Lattice gas on the layered tetragonal lattice, with a hard core, V₅, V₆ and V₇

The infinite layered tetragonal lattice consists of the integer points (x, y, z), with metric R² = 2x² + 2y² + 3z². Each site has an occupation n = 0 or 1, and H = Σ V nᵢnⱼ, counting each pair once, with couplings labelled by symmetry class. No two particles may form a pair of class 1, 2, 3 or 4.

class | R² | example | pairs per site
1 | 2 | (0,0,0) to (1,0,0) | 2
2 | 3 | (0,0,0) to (0,0,1) | 1
3 | 4 | (0,0,0) to (1,1,0) | 2
4 | 5 | (0,0,0) to (1,0,1) | 4
5 | 7 | (0,0,0) to (1,1,1) | 4
6 | 8 | (0,0,0) to (2,0,0) | 2
7 | 10 | (0,0,0) to (2,1,0) | 4

Bound the least energy per site E₀ at each density θ from 0 to close packing, for (V₅, V₆, V₇) = (5, 5, 3), (4, 1, 4), (5, 2, −4) and (2, 2, −1).

With spatial averages θ = ⟨n⟩ and P = ⟨nᵢnⱼ⟩, the energy per site is E = 4V₅P₅ + 2V₆P₆ + 4V₇P₇. An inequality that holds in every state of a small cluster can be averaged over all the cluster's symmetry images. That makes it a linear constraint on these moments in any configuration, periodic or not. Below, a, b, c, … are the values on a cluster's sites, in order, and brackets give the classes of their pairs. Coexisting domains of two structures attain the chord between their points (θ, E). Kanamori's method proves a chord to be E₀ by writing E minus the chord as a sum of nonnegative terms.

For (5, 5, 3), E = 20P₅ + 10P₆ + 12P₇. A search of periodic cells suggests these structures, with moments (θ, P₅, P₆, P₇):
I: the empty lattice; (0, 0, 0, 0); E = 0
II: particles only at (0,0,0), with periods (2,0,1), (0,2,1), (0,2,−1) (8-site cell, space group I4/mmm); (1/8, 0, 0, 0); E = 0
III: particles only where x + 2y + 3z ≡ 0 mod 6 (6-site cell, space group C2/m); (1/6, 1/12, 0, 1/24); E = 13/6
IV: particles only at (0,0,0), with periods (1,1,1), (1,−1,1), (−1,1,1) (4-site cell, space group I4/mmm); (1/4, 1/4, 1/4, 0); E = 15/2

Chord I–II is exact, as E = 20P₅ + 10P₆ + 12P₇ ≥ 0.
On the 8-site cluster a (0,−1,0), b (−1,0,0), c (0,0,0), d (1,0,0), e (−1,1,0), f (0,1,0), g (1,1,0), k (0,0,1) [ab, ac, ad, ak, bc, be, bf, bk, cd, ce, cf, cg, ck, df, dg, dk, ef, fg, fk excluded; ek, gk in class 5; af, bd, eg in 6; ae, ag, bg, de in 7], the integer N = a+b+c+d+e+f+g+k has ⟨N⟩ = 8θ and ⟨N²⟩ = 8θ + 4P₅ + 6P₆ + 8P₇, so (N−1)(N−2) ≥ 0 gives L₁ = 1 − 8θ + 2P₅ + 3P₆ + 4P₇ ≥ 0.
On the 8-site cluster a (0,0,0), b (1,0,0), c (0,1,0), d (1,1,0), e (0,0,1), f (1,0,1), g (0,1,1), k (1,1,1) [ab, ac, ad, ae, af, ag, bc, bd, be, bf, bk, cd, ce, cg, ck, df, dg, dk, ef, eg, ek, fg, fk, gk excluded; ak, bg, cf, de in 5], N = a+b+c+d+e+f+g+k has ⟨N⟩ = 8θ and ⟨N²⟩ = 8θ + 8P₅, so (N−1)(N−2) ≥ 0 gives L₂ = 1 − 8θ + 4P₅ ≥ 0.
Chord II–III is exact, as E − (52θ − 13/2) = 3L₁ + (7/2)L₂ + P₆ ≥ 0.
On (0,0,0), (2,0,0), (1,1,1) [ac, bc in 5; ab in 6], (a+b−c)(a+b−c−1) ≥ 0 gives L₃ = θ − 2P₅ + P₆ ≥ 0.
On a (0,0,0), b (1,0,0), c (2,0,0), d (0,1,0), e (1,1,0), f (2,1,0), g (1,2,0) [ab, ad, ae, bc, bd, be, bf, ce, cf, de, dg, ef, eg, fg excluded; ac, bg, df in 6; af, ag, cd, cg in 7], N = a+b+c+d+e+f+g has ⟨N⟩ = 7θ and ⟨N²⟩ = 7θ + 6P₆ + 8P₇, so (N−1)(N−2) ≥ 0 gives L₄ = 1 − 7θ + 3P₆ + 4P₇ ≥ 0.
Chord III–IV is exact, as E − (64θ − 17/2) = (11/2)L₂ + L₃ + 3L₄ ≥ 0.
On (0,0,0), (2,0,0) [in class 6], L₅ = ⟨b(1−a)⟩ = θ − P₆ ≥ 0.
Also 1/4 − θ = (1/4)L₂ + (1/2)L₃ + (1/2)L₅, so IV is close-packed.

So at chemical potential μ the ground state has θ = 1/8 for 0 < μ < 52 and θ = 1/6 for 52 < μ < 64. A linear program at fixed θ also bounds E₀, starting from the range that the one-site moment leaves each term alone (Fréchet's inequalities). The table gives its bound at the θ of II, III and IV as larger clusters are admitted, and the worst gap there, relative to |E| = 15/2 of IV.

θ | 1/8 | 1/6 | 1/4 | gap
each term alone (Fréchet) | 0 | 0 | 0 | 100%
plus L on ≤ 3 sites | 0 | 0 | 0 | 100%
plus L on ≤ 7 sites | 0 | 1/2 | 9/4 | 70%
plus L on ≤ 8 sites | 0 | 13/6 | 15/2 | 0

For (4, 1, 4), E = 16P₅ + 2P₆ + 16P₇. The candidates are:
I: θ = 0, E = 0
II: θ = 1/8, E = 0
IV: θ = 1/4, E = 9/2

Chord I–II is exact, as E = 16P₅ + 2P₆ + 16P₇ ≥ 0.
On a (0,0,0), b (1,0,0), c (2,0,0), d (0,1,0), e (1,1,0), f (2,1,0), g (1,2,0), k (0,0,1), l (1,0,1), m (0,1,1), o (1,1,1), add these lines, whose means follow the arrows:
  −(a + b + d + e + g + k + l + o) → −8θ
  ao + dl + ek → 3P₅
  bg → P₆
  ag + cg → 2P₇
  gl − fm → 0, in a further class 8, with R² = 11
  gk − cm → 0, in a further class 10, with R² = 13
Over 38 allowed states the least sum is −1, so L₆ = 1 − 8θ + 3P₅ + P₆ + 2P₇ ≥ 0.
Chord II–IV is exact, as E − (36θ − 9/2) = (5/2)L₂ + 2L₆ + 12P₇ ≥ 0.
So θ = 1/8 for 0 < μ < 36.

For (5, 2, −4), E = 20P₅ + 4P₆ − 16P₇. The candidates are:
I: θ = 0, E = 0
V: particles only where 4x − 2y + 5z ≡ 0 mod 10 (10-site cell, space group P4/m); (1/10, 0, 0, 1/20); E = −4/5
VI: particles only at (0,0,0), with periods (2,0,0), (1,2,0), (1,0,2) (8-site cell, space group Fmmm); (1/8, 0, 1/16, 1/16); E = −3/4
III: θ = 1/6, E = 1
IV: θ = 1/4, E = 6

On the tetrahedron a (−1,−1,0), b (1,0,0), c (0,1,0), d (0,0,1) [bc, bd, cd excluded; ad in 5; ab, ac in 7], N = b+c+d−a has ⟨N⟩ = 2θ and ⟨N²⟩ = 4θ − 2P₅ − 4P₇, so N(N−1) ≥ 0 gives L₇ = θ − P₅ − 2P₇ ≥ 0.
Chord I–V is exact, as E + 8θ = 8L₇ + 28P₅ + 4P₆ ≥ 0.
On a (0,0,0), b (1,0,0), c (2,0,0), d (0,1,0), e (1,1,0), f (2,1,0), g (1,2,0), k (0,0,1), l (1,0,1), m (0,1,1), o (1,1,1), p (2,1,1), r (1,2,1), add:
  4k + 3c − (b + d + e + f + l + m + o + p + r) → −2θ
  bm + bp + dl + dr + fl + fr + gp − 3co − 4ek → 0, in class 5
  ac + df + lr + mp → 4P₆
  −ag − 3cd − 4(cg + kp + kr) → −16P₇
  br + dp + fm − 3ck → 0, in class 8
  cm − gk → 0, in class 10
Over 68 allowed states the least sum is −1, so L₈ = 1 − 2θ + 4P₆ − 16P₇ ≥ 0.
Chord V–VI is exact, as E − (2θ − 1) = L₈ + 20P₅ ≥ 0.
Chord VI–III is exact, as E − (42θ − 6) = 5L₂ + L₈ ≥ 0.
Chord III–IV is exact, as E − (60θ − 9) = 9L₂ + 4L₃ + 8L₇ ≥ 0.
So θ = 1/10 for −8 < μ < 2, θ = 1/8 for 2 < μ < 42 and θ = 1/6 for 42 < μ < 60. At θ = 1/4 the linear program's bound, with Fréchet's inequalities always kept, drops from 6 to 9/2 without L₇. No other single L matters there.

For (2, 2, −1), E = 8P₅ + 4P₆ − 4P₇. The candidates are:
I: θ = 0, E = 0
V: θ = 1/10, E = −1/5
VII: particles only where 2x − y + 4z ≡ 0 mod 8 (8-site cell, space group C2/m); (1/8, 0, 0, 1/32); E = −1/8
III: θ = 1/6, E = 1/2
IV: θ = 1/4, E = 3

Chord I–V is exact, as E + 2θ = 2L₇ + 10P₅ + 4P₆ ≥ 0.
On a (0,0,0), b (1,0,0), c (2,0,0), d (0,1,0), e (1,1,0), f (2,1,0), g (0,2,0), k (1,2,0), l (2,2,0), m (0,0,1), o (1,0,1), p (2,0,1), r (0,1,1), s (1,1,1), t (2,1,1), u (1,2,1), add:
  m + p − (d + e + f + o + r + s + t + u) → −6θ
  do + du + fo + fu + kr + kt − (em + ep) → 4P₅
  ac + df + gl + ou + rt − bk → 4P₆
  −(ak + bg + bl + ck + mt + mu + pr + pu) → −8P₇
  dt + fr − (gm + lp) → 0, in class 8
  gt + lr − (km + kp) → 0, in class 10
Over 144 allowed states the least sum is −1, so L₉ = 1 − 6θ + 4P₅ + 4P₆ − 8P₇ ≥ 0.
Chord V–VII is exact, as E − (3θ − 1/2) = (1/2)L₉ + 6P₅ + 2P₆ ≥ 0.
Chord VII–III is exact, as E − (15θ − 2) = (3/2)L₂ + (1/2)L₉ + 2P₆ ≥ 0.
Chord III–IV is exact, as E − (30θ − 9/2) = (9/2)L₂ + 4L₃ + 2L₇ ≥ 0.
So θ = 1/10 for −2 < μ < 3, θ = 1/8 for 3 < μ < 15 and θ = 1/6 for 15 < μ < 30. At θ = 1/4 the linear program's bound drops from 3 to 21/8 without L₇. No other single L matters there.

The searches whose results were kept took 0.3 s, with candidate clusters and inequalities already listed.